Stability against breakup of charges (−1, −1, −1, −2, +5) of masses (3, 3, 1.5, 1.5, 1)

Five point charges move in continuous three-dimensional space, with H = Σ pᵢ²/2mᵢ + Σᵢ<ⱼ qᵢqⱼ/rᵢⱼ and ħ = 1. Particles 1 to 5 have charges −1, −1, −1, −2, +5 and masses 3, 3, 1.5, 1.5, 1. E is the bottom of the spectrum, at zero total momentum, with identical particles symmetric in space. Labels such as 15 name groups of particles. Is there a bound state, and by how much?

All bounds are rounded outwards (lower ones down, upper ones up). Percentages come from the printed numbers and, except the first trial function's, are rounded down.

By the HVZ theorem the continuum starts at the lowest breakup into two fragments. A trial energy proves binding only against lower bounds on those. A fragment with no attraction counts as 0, and a pair with attraction −g/r and ν = 1/mᵢ + 1/mⱼ has −g²/(2ν). Triples are bounded below by a verified local energy (Barta) or by their pairs, and quadruples by a splitting into triples. Upper bounds come from Gaussians or from their own breakups. Rounded outwards:
15, 25: g = 5, ν = 4/3, energy −9.375
35: g = 5, ν = 5/3, energy −7.5
45: g = 10, ν = 5/3, energy −30
125: [−18.527, −18.506], at least 97% below its pair 15
135, 235: [−16.194, −16.170], at least 72% below its pair 15
145, 245: [−35.907, −35.840], at least 19% below its pair 45
345: [−34.203, −34.139], at least 13% below its pair 45
1235: [−23.970, −23.470]
1245: [−40.680, −39.934]
1345, 2345: [−38.934, −38.385]

The breakups, up to symmetry, are:
fragments | their charges | energy
1245 + 3 | +1, −1 | [−40.680, −39.934]
1345 + 2 | +1, −1 | [−38.934, −38.385]
145 + 23 | +2, −2 | [−35.907, −35.840]
345 + 12 | +2, −2 | [−34.203, −34.139]
123 + 45 | −3, +3 | −30
1235 + 4 | +2, −2 | [−23.970, −23.470]
125 + 34 | +3, −3 | [−18.527, −18.506]
135 + 24 | +3, −3 | [−16.194, −16.170]
134 + 25 | −4, +4 | −9.375
124 + 35 | −4, +4 | −7.5
1234 + 5 | −5, +5 | 0
The lowest is 1245 + 3. If the lowest breakup has oppositely charged fragments, their 1/r tail binds them. Here every breakup is of that type. So the system is bound whatever a trial function gives.

A first trial function is exp(−Σ aᵢⱼrᵢⱼ²), with a₁₅ = a₂₅ = 1.4, a₃₅ = 0.21, a₄₅ = 9.8 and the rest zero. Its kinetic energy is (3/2)Σaν ≈ (3/2)(2 × 1.4 × 4/3 + 0.21 × 5/3 + 9.8 × 5/3) ≈ 30.6. Each ⟨1/r⟩ is √(8/(πΩ)), where Ω is the pair's resistance in a network of conductances aᵢⱼ: Ω₁₂ = 1.429, Ω₁₃ = Ω₂₃ = 5.476, Ω₁₄ = Ω₂₄ = 0.8163, Ω₁₅ = Ω₂₅ = 0.7143, Ω₃₄ = 4.864, Ω₃₅ = 4.762, Ω₄₅ = 0.1020. The potential energy is 1.335 + 2 × 0.6819 + 4 × 1.766 − 10 × 1.888 + 2 × 0.7236 − 5 × 0.7313 − 10 × 4.997 ≈ −61.3. The total, about −30.7, is 25% short of −40.680.

Sums of such Gaussians, symmetrized and with every aᵢⱼ locally optimized as a random search adds terms, under a growing cap on their widths, give in ball arithmetic the upper bounds U. Margins are relative, and rounded down.
Gaussians | U | margin below −40.680 | below −39.934 (no proof) | seconds
1 | −34.4 | −15.5% | −13.9% | 0.02
4 | −39.8 | −2.17% | −0.336% | 0.1
12 | −40.6 | −0.197% | 1.66% | 0.6
35 | −40.875 | 0.479% | 2.35% | 1.7
100 | −40.928 | 0.609% | 2.48% | 5.3
300 | −40.936 | 0.629% | 2.50% | 34

U first passes −40.680 with 35 Gaussians. The system is bound, by at least 0.256. A separate splitting of H into triples gives E ≥ −42.55, so the binding energy is at most 2.62.

In the last trial state (⟨1/r⟩ is rounded so as to raise the energy, and ⟨r⟩ is uncertified):
pairs | qᵢqⱼ | ⟨1/r⟩ | ⟨r⟩ | ⟨r⟩ of the pair alone
12 | +1 | 2.3608 | 0.567 | –
13, 23 | +1 | 1.5242 | 0.917 | –
14, 24 | +2 | 2.8647 | 0.477 | –
15, 25 | −5 | 3.4026 | 0.445 | 0.400
34 | +2 | 1.7263 | 0.856 | –
35 | −5 | 1.8957 | 0.837 | 0.500
45 | −10 | 5.8687 | 0.257 | 0.250